Slowest relaxation of a stirred mixture of 3 species

N particles react by
2A ⇌ A + B, k = 1 forward, 3 back
2A ⇌ A + C, k = 1 forward, 3 back
at rates k·nn′/N, or k·n(n − 1)/N for like reactants. Bound the master equation's least nonzero decay rate Δ, over all compositions, as N → ∞.

All bounds are rounded outwards (lower ones down, upper ones up). The percentage width comes from the printed bounds.

Write dp/dt = −Hp/N. Detailed balance holds at A:B:C = 3:1:1, so H is similar to a sum of positive terms hᵢⱼ, one for each pair of particles. Two particles: H = [[4,−3,−3], [−2,3,0], [−2,0,3]] on AA,AB,AC; and H = 0 on any other pair. So a pair term has norm 7.

Upper bounds. The fractions obey a′ = −2a² + 3ab + 3ac, b′ = a² − 3ab, c′ = a² − 3ac. Near an equilibrium, linear observables are eigenfunctions up to an error of order 1/√N, so each nonzero eigenvalue x of the linearized dynamics is at least Δ. Among the species present, its matrix is minus the Jacobian. For absent species it is instead minus the rate matrix of one such particle in that background, which counts as lost when a reaction leaves two of them. For example, by composition A:B:C,
0:1:0 has [[3,0,0], [0,0,0], [0,0,0]], x²(x − 3) = 0, so Δ ≤ 3.
0:0:1 has [[3,0,0], [0,0,0], [0,0,0]], x²(x − 3) = 0, so Δ ≤ 3.
0:1:1 has [[3,0,0], [0,0,0], [0,0,0]], x²(x − 3) = 0, so Δ ≤ 3.
3:1:1 has [[6,−9,−9], [−3,9,0], [−3,0,9]]/5, x(5x − 9)(x − 3) = 0, so Δ ≤ 9/5.

Lower bounds. H² sums products of pair terms that coincide (≥ 0), share one particle (T) or are disjoint (R ≥ 0). If T + tR ≥ κH for n particles and some fixed t, averaging over the n-subsets of N particles gives T + tR(n − 3)/(N − 3) ≥ κH(N − 2)/(n − 2). For large N the left side is at most H², so Δ ≥ κ/(n − 2). For n = 3, κ is the least generalized eigenvalue away from the zero mode. On the class of connected states on which H acts:
AAA,AAB,AAC,ABB,ABC,ACC: H = [[12,−6,−6,0,0,0], [−6,10,0,−6,−3,0], [−6,0,10,0,−3,−6], [0,−2,0,6,0,0], [0,−2,−2,0,6,0], [0,0,−2,0,0,6]], T = [[132,−90,−90,36,36,36], [−90,96,30,−54,−27,0], [−90,30,96,0,−27,−54], [12,−18,0,18,0,0], [24,−18,−18,0,18,0], [12,0,−18,0,0,18]], (κ − 3)(2κ² − 15κ + 9)(κ² − 14κ + 9) = 0, κ = (15 − 3√17)/4
So Δ ≥ 0.657.

Lower bounds on Δ as n grows. Knabe's version uses only the n-particle gap ε and the pair term's norm, and the other columns are κ/(n − 2):
n | largest matrix | gap ε of H ≥ | Knabe (ε − 7)/(n − 2) | t = 0 | t = 1 | t = 100 | seconds
3 | 6 | 4 | none | 0.657 | 0.657 | 0.657 | 0.01
4 | 10 | 5.175 | none | 0.673 | 0.795 | 1.23 | 0.01
5 | 15 | 6.518 | none | 0.675 | 0.925 | 1.54 | 0.01
7 | 28 | 9.643 | 0.5286 | 0.675 | 1.15 | 1.759 | 0.01
10 | 55 | 15.01 | 1.00 | 0.675 | 1.42 | 1.7945 | 0.02
15 | 120 | 24.25 | 69/52 | 0.675 | 1.61 | 1.7977 | 0.05
25 | 325 | 42.38 | 1.53 | 0.675 | 1.708 | 1.7988 | 0.5

So 1.7988 ≤ Δ ≤ 9/5, a width of 0.067% of the upper bound. A worst state (uncertified) at n = 25, t = 100 has mean composition 58:21:21%, against 60:20:20% for the best equilibrium above.